Ranking seven arrangements of CHeH⁷⁺ at R = 0.8 bohr

Two electrons (three for doublets and quartets) move in the continuum around fixed charges Z = 6, 2 and 1. In atomic units Ĥ is the sum of h = −∇²/2 − ΣZ/r for each electron and the Coulomb energies among the electrons and among the centres. With R = 0.8, the shapes are:
(a) He, C and H lie on a line in that order, with spacing R (C∞v)
(b) C, H and He lie on a line in that order, with spacing R (C∞v)
(c) C, He and H lie on a line in that order, with spacing R (C∞v)
(d) H, He and C lie on a line in that order, with spacings R and 3R/2 (C∞v)
(e) H, C and He lie on a line in that order, with spacings R and 3R/2 (C∞v)
(f) He, H and C lie on a line in that order, with spacings R and 3R/2 (C∞v)
(g) He, C and H lie on a line in that order, with spacings R and 3R/2 (C∞v)
How are their lowest singlets, triplets, doublets and quartets ordered?

Bounds are rounded outwards (lower ones down, upper ones up). Widths come from the printed bounds.

Each shape's own Coulomb energy, and certified bounds on its lowest one-electron levels, are:

shape | centres' energy | lower bounds on the levels of h
(a) | 6/0.8 + 12/0.8 + 2/1.6 = 23.75 | 1σ −21.761, 2σ −9.411, 3σ −7.638
(b) | 2/0.8 + 6/0.8 + 12/1.6 = 17.5 | 1σ −20.518, 2σ −8.435, 1π −6.752
(c) | 2/0.8 + 12/0.8 + 6/1.6 = 21.25 | 1σ −21.155, 2σ −9.674, 1π −7.218
(d) | 2/0.8 + 12/1.2 + 6/2 = 15.5 | 1σ −20.185, 2σ −8.331, 1π −6.549
(e) | 6/0.8 + 12/1.2 + 2/2 = 18.5 | 1σ −20.923, 2σ −8.164, 3σ −7.324
(f) | 2/0.8 + 6/1.2 + 12/2 = 13.5 | 1σ −19.838, 2σ −7.429, 1π −6.252
(g) | 12/0.8 + 6/1.2 + 2/2 = 21 | 1σ −21.353, 2σ −9.196, 1π −7.292

The electrons' repulsion is positive, so filling those levels gives a lower bound, called bare. Bazley's bound restores part of the repulsion, by the Cauchy–Schwarz inequality 1/r₁₂ ≥ (Q r₁₂ Q)⁻¹ on a set Q of orbital pairs. Correlated Gaussians give the upper bound. If that lies below Bazley's bound ρ on the next level of the same symmetry (or a later one, if several are treated together), their residual, weighted by the inverse kinetic energy, gives a third lower bound (Temple and Lehmann). The lowest singlet has no node and so is totally symmetric, while for other spins the lower bounds are taken over every symmetry and Gaussians are tried in the likeliest. The leading configurations' weights are uncertified. Energies below include the centres' own, unrounded. Each enclosure's width is divided by the difference between the table's highest and lowest upper bounds, and braces group overlapping enclosures.

singlet | lowest found | bare | Bazley | best enclosure | width
(a) | ¹Σ⁺ (1σ)² 99% | −19.772 | −16.466 | [−16.1813296, −16.1812815] | 0.00075%
(b) | ¹Σ⁺ (1σ)² 99% | −23.536 | −20.302 | [−19.9334803, −19.9334603] | 0.00031%
(c) | ¹Σ⁺ (1σ)² 99% | −21.060 | −17.745 | [−17.4757868, −17.4757580] | 0.00045%
(d) | ¹Σ⁺ (1σ)² 99% | −24.870 | −21.627 | [−21.2534190, −21.2534033] | 0.00025%
(e) | ¹Σ⁺ (1σ)² 99% | −23.346 | −20.031 | [−19.7427878, −19.7427634] | 0.00038%
(f) | ¹Σ⁺ (1σ)² 99% | −26.176 | −22.837 | [−22.5799320, −22.5799195] | 0.00020%
(g) | ¹Σ⁺ (1σ)² 99% | −21.706 | −18.398 | [−18.1107088, −18.1106709] | 0.00059%

So (f) < (d) < (b) < (e) < (g) < (c) < (a), with (f) the lowest of these by at least 1.3265005. Of 21 comparisons with the upper bounds, the bare bounds settle 6, Bazley's 20 and the best 21. Without the centres' energy the order is (a) < (g) < (c) < (e) < (b) < (d) < (f).

triplet | lowest found | bare | Bazley | best enclosure | width
(a) | ³Σ⁺ 1σ 2σ 99% | −7.422 | −6.077 | [−6.063325, −6.062738] | 0.0087%
(b) | ³Σ⁺ 1σ 2σ 97% | −11.453 | −10.355 | [−10.335218, −10.334845] | 0.0055%
(c) | ³Σ⁺ 1σ 2σ 99% | −9.579 | −8.314 | [−8.297922, −8.297690] | 0.0034%
(d) | ³Σ⁺ 1σ 2σ 98% | −13.016 | −12.011 | [−11.987889, −11.987506] | 0.0057%
(e) | ³Σ⁺ 1σ 2σ 96% | −10.587 | −9.429 | [−9.41583, −9.41475] | 0.016%
(f) | ³Σ⁺ 1σ 2σ 95% | −13.767 | −12.828 | [−12.821956, −12.821280] | 0.010%
(g) | ³Σ⁺ 1σ 2σ 99% | −9.549 | −8.222 | [−8.205582, −8.205118] | 0.0069%

So (f) < (d) < (b) < (e) < (c) < (g) < (a), with (f) the lowest of these by at least 0.833391. Of 21 comparisons with the upper bounds, the bare bounds settle 16, Bazley's 21 and the best 21. Without the centres' energy the order is (a) < (c) < (g) < (e) < (b) < (d) < (f).

doublet | lowest found | bare | Bazley | best enclosure | width
(b) | ²Σ⁺ | −31.971 | −26.623 | [−26.2458, −26.2269] | 0.52%
(d) | ²Σ⁺ | −33.201 | −28.001 | [−27.6191, −27.6080] | 0.30%
(e) | ²Σ⁺ | −31.510 | −25.959 | [−25.6919, −25.6507] | 1.1%
(f) | ²Σ⁺ | −33.605 | −28.524 | [−28.2745, −28.2576] | 0.46%
(g) | ²Σ⁺ | −30.902 | −24.930 | [−24.6310, −24.6056] | 0.70%

No doublet was sought for (a) or (c). For the others (f) < (d) < (b) < (e) < (g), with (f) the lowest of these by at least 0.6385. Of 10 comparisons with the upper bounds, the bare bounds settle 0, Bazley's 10 and the best 10. Without the centres' energy the order is (g) < (e) < (b) < (d) < (f).

quartet | lowest found | bare | Bazley | best enclosure | width
(b) | ⁴Π | −18.205 | −14.996 | [−14.996, −14.933] | 1.7%
(d) | ⁴Π | −19.565 | −16.503 | [−16.503, −16.439] | 1.7%
(e) | ⁴Σ⁺ | −17.911 | −14.865 | [−14.865, −14.8352] | 0.80%
(f) | ⁴Σ⁺ | −20.019 | −17.161 | [−17.161, −17.132] | 0.78%
(g) | ⁴Σ⁺ | −16.841 | −13.457 | [−13.457, −13.4259] | 0.84%

No quartet was sought for (a) or (c). For the others (f) < (d) < (b) < (e) < (g), with (f) the lowest of these by at least 0.629. Of 10 comparisons with the upper bounds, the bare bounds settle 1, Bazley's 10 and the best 10. Without the centres' energy the order is (g) < (e) < (b) < (d) < (f).